Nucleation of superconductivity at a surface in a stepped magnetic field

The linearized Ginzburg–Landau operator H = −∂²/∂x² + (−i∂/∂y − A(x))² + V(x) acts in the continuum half-plane, with ∂ψ/∂x = ½ψ at x = 0. The field B = A′ is 0.5 for 0 < x < 1, 0 for 1 < x < 2 and 1 for x > 2, and A(0) = 0. V is 0.5 for 0 < x < 1 and 0.5 for 1 < x < 2, and otherwise 0. Enclose E, the bottom of the spectrum.

Bounds are rounded outwards (lower ones down, upper ones up), and the least values of G and the parabolas' minima are rounded down. Gaps come from the printed numbers.

Here A = ½x, 0.5 and x − 1.5 in turn. For ψ = e^(iky)f(x), the potential for f is (A − k)² + V, with lowest level E(k).

From above, take f = 4 + 3x − x² on 0 < x < 4, and 0 elsewhere.
x | ∫f² | ∫f′² | ∫Af² | ∫A²f²
0 to 1 | 811/30 | 13/3 | 913/120 | 1121/420
1 to 2 | 1141/30 | 1/3 | 1141/60 | 1141/120
2 to 4 | 496/15 | 62/3 | 36 | 944/21
The best k is ⟨A⟩ ≈ 0.6382, with energy 0.2582 + 0.5822 − 0.4073 + 0.4130 (the last from V and the boundary), so E ≤ 0.847.

At k = 0.7, for any continuous F, expanding ∫(f′ + Ff)² ≥ 0 bounds E(k) by the least of G = F′ − F² + (A − 0.7)² + V.
x | F | G | least
0 to 0.25 | −0.5 + 0.16x | 0.9 − 0.54x + 0.2244x² | 0.779
0.25 to 0.5 | −0.52 + 0.24x | 0.9596 − 0.4504x + 0.1924x² | 0.782
0.5 to 0.75 | −0.54 + 0.28x | 0.9784 − 0.3976x + 0.1716x² | 0.776
0.75 to 1 | −0.54 + 0.28x | 0.9784 − 0.3976x + 0.1716x² | 0.752
1 to 1.25 | −0.54 + 0.28x | 0.5284 + 0.3024x − 0.0784x² | 0.752
1.25 to 1.5 | −0.54 + 0.28x | 0.5284 + 0.3024x − 0.0784x² | 0.783
1.5 to 1.75 | −0.48 + 0.24x | 0.5496 + 0.2304x − 0.0576x² | 0.765
1.75 to 2 | −0.48 + 0.24x | 0.5496 + 0.2304x − 0.0576x² | 0.776
2 to 2.25 | −1.6 + 0.8x | 3.08 − 1.84x + 0.36x² | 0.762
2.25 to 2.5 | −1.69 + 0.84x | 2.8239 − 1.5608x + 0.2944x² | 0.761
2.5 to 2.75 | −1.69 + 0.84x | 2.8239 − 1.5608x + 0.2944x² | 0.755
2.75 to 3 | −1.69 + 0.84x | 2.8239 − 1.5608x + 0.2944x² | 0.758
3 to 3.25 | −1.57 + 0.8x | 3.1751 − 1.888x + 0.36x² | 0.751
3.25 to 3.5 | −1.31 + 0.72x | 3.8439 − 2.5136x + 0.4816x² | 0.761
above 3.5 | −2.29 + x | 0.5959 + 0.18x | 1.225
The boundary term has the right sign, as F(0) = −0.5 ≥ −0.5, so E(0.7) ≥ 0.751, against an uncertified estimate of 0.794.

Outside −2.5 ≤ k ≤ 3, |A − k| ≥ 2.5 for 0 ≤ x ≤ 2. Any zero of A − k then has 2.5 magnetic lengths of uniform field on each side. Cut out with Neumann ends, that oscillator starts above 0.98|B|, and the potential is higher everywhere else, so E(k) ≥ 0.98. In between, E(k) − k² is a minimum of functions linear in k, so it's concave and lies above its chords. Fine step potentials bound E(k) at each node:
k | E(k) ≥ | parabola below E back to the last node (rounded) | its minimum
−2.5 | 9.116 | – | –
0.3 | 0.871 | k² − 0.7446k + 1.0044 | 0.871 at 0.3
0.6 | 0.795 | k² − 1.1533k + 1.1270 | 0.794 at 0.58
0.7 | 0.794 | k² − 1.3100k + 1.2210 | 0.791 at 0.66
0.78 | 0.799 | k² − 1.4175k + 1.2963 | 0.793 at 0.709
1 | 0.837 | k² − 1.6073k + 1.4443 | 0.798 at 0.80
1.4 | 0.927 | k² − 2.1750k + 2.0120 | 0.829 at 1.09
2 | 0.989 | k² − 3.2967k + 3.5823 | 0.865 at 1.65
2.5 | 0.998 | k² − 4.4820k + 5.9530 | 0.930 at 2.24
3 | 0.999 | k² − 5.4980k + 8.4930 | 0.935 at 2.75
The weakest stretch, 0.6 to 0.7, gives E ≥ 0.791.

Finite elements at k = 0.663 give E ≤ 0.793452. Adding nodes where the bound is weakest, with each E(k) bounded to five places:
nodes | weakest k | lower | gap/max abs(B) | seconds
2 | 0.99 | −3.1 | 3.9 | 0.6
4 | 0.43 | 0.51 | 0.28 | 1
7 | 2.49 | 0.744 | 0.049 | 2
11 | 0.65 | 0.79325 | 2.0e-4 | 2
13 | 0.66 | 0.793404 | 4.8e-5 | 3
With 13 nodes, the parabolas stay above the unrounded upper bound outside [0.65, 0.7], so any minimizing k lies there.

At k = 0.663, ⟨x⟩ ≈ 1.68, ⟨(A − k)²⟩ ≈ 0.189 and E″ ≈ 1.0, and the regions hold 0.2437, 0.3870 and 0.3693 of the state (uncertified). The band dips at least 0.206 below the bulk Landau level 1.